Local energies for the quantum dimer model on a graph of ten sites and 17 bonds

The bonds ⟨ij⟩ are 1–2, 1–3, 2–4, 2–5, 2–6, 3–4, 3–5, 3–7, 4–8, 5–6, 5–9, 6–7, 6–9, 7–8, 7–10, 8–9, 9–10. The states are the coverings of all sites by disjoint bonds. Each way of re-pairing two dimers has amplitude −t, and adds v to the energy of the covering that allows it. Enclose the lowest eigenvalue E₀ for
  (a) t = 3; v = −2
  (b) t = 1; v = −3
  (c) t = 1; v = 0

Bounds are rounded outwards (lower ones down, upper ones up). Percentages come from the rounded numbers as printed.

(a) No off-diagonal element is positive, so by Perron–Frobenius some ground state is nonnegative and has every symmetry. Up to the site permutation (1 10)(2 9)(3 7)(4 8)(5 6), the amplitudes (with their weights) are ψ₁ on [1–2 3–4 5–6 7–8 9–10] (1), ψ₂ on [1–2 3–4 5–6 7–10 8–9] (2), ψ₃ on [1–2 3–5 4–8 6–7 9–10] (1), ψ₄ on [1–2 3–5 4–8 6–9 7–10] (2), ψ₅ on [1–2 3–7 4–8 5–6 9–10] (1), ψ₆ on [1–3 2–4 5–6 7–10 8–9] (1), ψ₇ on [1–3 2–5 4–8 6–9 7–10] (1), ψ₈ on [1–3 2–6 4–8 5–9 7–10] (1). The weight w counts the configurations that share an amplitude. H is symmetric for the squared norm Σ wψ², and ⟨H⟩ = Σ wψ(Hψ)/Σ wψ². On the amplitudes, H acts as
  (Hψ)₁ = −6ψ₁ − 6ψ₂ − 3ψ₅
  (Hψ)₂ = −3ψ₁ − 4ψ₂ − 3ψ₆
  (Hψ)₃ = −6ψ₃ − 6ψ₄ − 3ψ₅
  (Hψ)₄ = −3ψ₃ − 4ψ₄ − 3ψ₇
  (Hψ)₅ = −3ψ₁ − 3ψ₃ − 4ψ₅
  (Hψ)₆ = −6ψ₂ − 4ψ₆
  (Hψ)₇ = −6ψ₄ − 6ψ₇ − 3ψ₈
  (Hψ)₈ = −3ψ₇ − 2ψ₈
The row sums are −15, −10, −15, −10, −10, −10, −15, −5, so E₀ ≥ −15 (Gershgorin).

For any positive ψ, the lowest level is a weighted average of the entry-by-entry ratios Hψ/ψ, as the overlap of ψ with that nonnegative ground state shows. So the least ratio is a lower bound (Barta), while ⟨H⟩ is an upper bound. ψ = (5, 3, 6, 4, 4, 3, 5, 2) gives Hψ = (−60, −36, −72, −49, −49, −30, −60, −19), with ratios −12, −12, −12, −12.25, −12.25, −10, −12, −9.5. The least gives E₀ ≥ −49/4 = −12.25, and ⟨H⟩ = (−300 − 216 − 432 − 392 − 196 − 90 − 300 − 38)/(25 + 18 + 36 + 32 + 16 + 9 + 25 + 4) = −1964/165 ≤ −11.9030.

ψ = (11, 6, 15, 10, 10, 5, 12, 4) gives Hψ = (−132, −72, −180, −121, −118, −56, −144, −44), with ratios −12, −12, −12, −12.1, −11.8, −11.2, −12, −11. The least gives E₀ ≥ −121/10 = −12.1, and ⟨H⟩ = (−1452 − 864 − 2700 − 2420 − 1180 − 280 − 1728 − 176)/(121 + 72 + 225 + 200 + 100 + 25 + 144 + 16) = −3600/301 ≤ −11.9601.

Hence −12.1 ≤ E₀ ≤ −11.9601, a gap of 2.3% of the trial energy's depth below the best unsymmetrized configuration (at −6). Numerically (uncertified) E₀ ≈ −11.9670, so the lower bound has 95% of the slack.

(b) Now
  (Hψ)₁ = −9ψ₁ − 2ψ₂ − ψ₅
  (Hψ)₂ = −ψ₁ − 6ψ₂ − ψ₆
  (Hψ)₃ = −9ψ₃ − 2ψ₄ − ψ₅
  (Hψ)₄ = −ψ₃ − 6ψ₄ − ψ₇
  (Hψ)₅ = −ψ₁ − ψ₃ − 6ψ₅
  (Hψ)₆ = −2ψ₂ − 6ψ₆
  (Hψ)₇ = −2ψ₄ − 9ψ₇ − ψ₈
  (Hψ)₈ = −ψ₇ − 3ψ₈
The row sums are −12, −8, −12, −8, −8, −8, −12, −4, so E₀ ≥ −12.

ψ = (2, 1, 2, 1, 1, 1, 2, 1) gives Hψ = (−21, −9, −21, −10, −10, −8, −21, −5), with ratios −10.5, −9, −10.5, −10, −10, −8, −10.5, −5. The least gives E₀ ≥ −21/2 = −10.5, and ⟨H⟩ = (−42 − 18 − 42 − 20 − 10 − 8 − 42 − 5)/(4 + 2 + 4 + 2 + 1 + 1 + 4 + 1) = −187/19 ≤ −9.8421.

ψ = (13, 4, 19, 8, 8, 2, 15, 3) gives Hψ = (−133, −39, −195, −82, −80, −20, −154, −24), with ratios of about −10.23, −9.75, −10.26, −10.25, −10, −10, −10.27, −8. The least gives E₀ ≥ −154/15 ≥ −10.2667, and ⟨H⟩ = (−1729 − 312 − 3705 − 1312 − 640 − 40 − 2310 − 72)/(169 + 32 + 361 + 128 + 64 + 4 + 225 + 9) = −1265/124 ≤ −10.2016.

Hence −10.2667 ≤ E₀ ≤ −10.2016, a gap of 5.4% of the trial energy's depth below the best unsymmetrized configuration (at −9). Numerically E₀ ≈ −10.2141, so the lower bound has 81% of the slack.

(c) Now
  (Hψ)₁ = −2ψ₂ − ψ₅
  (Hψ)₂ = −ψ₁ − ψ₆
  (Hψ)₃ = −2ψ₄ − ψ₅
  (Hψ)₄ = −ψ₃ − ψ₇
  (Hψ)₅ = −ψ₁ − ψ₃
  (Hψ)₆ = −2ψ₂
  (Hψ)₇ = −2ψ₄ − ψ₈
  (Hψ)₈ = −ψ₇
The row sums are −3, −2, −3, −2, −2, −2, −3, −1, so E₀ ≥ −3.

ψ = (3, 2, 3, 2, 3, 2, 2, 1) gives Hψ = (−7, −5, −7, −5, −6, −4, −5, −2), with ratios of about −2.33, −2.5, −2.33, −2.5, −2, −2, −2.5, −2. The least gives E₀ ≥ −5/2 = −2.5, and ⟨H⟩ = (−21 − 20 − 21 − 20 − 18 − 8 − 10 − 2)/(9 + 8 + 9 + 8 + 9 + 4 + 4 + 1) = −30/13 ≤ −2.3076.

ψ = (16, 11, 19, 15, 15, 10, 16, 7) gives Hψ = (−37, −26, −45, −35, −35, −22, −37, −16), with ratios of about −2.31, −2.36, −2.37, −2.33, −2.33, −2.2, −2.31, −2.29. The least gives E₀ ≥ −45/19 ≥ −2.3685, and ⟨H⟩ = (−592 − 572 − 855 − 1050 − 525 − 220 − 592 − 112)/(256 + 242 + 361 + 450 + 225 + 100 + 256 + 49) = −4518/1939 ≤ −2.3300.

Hence −2.3685 ≤ E₀ ≤ −2.3300, a gap of 1.7% of the trial energy's depth below the best unsymmetrized configuration (at 0). Numerically E₀ ≈ −2.3309, so the lower bound has 98% of the slack.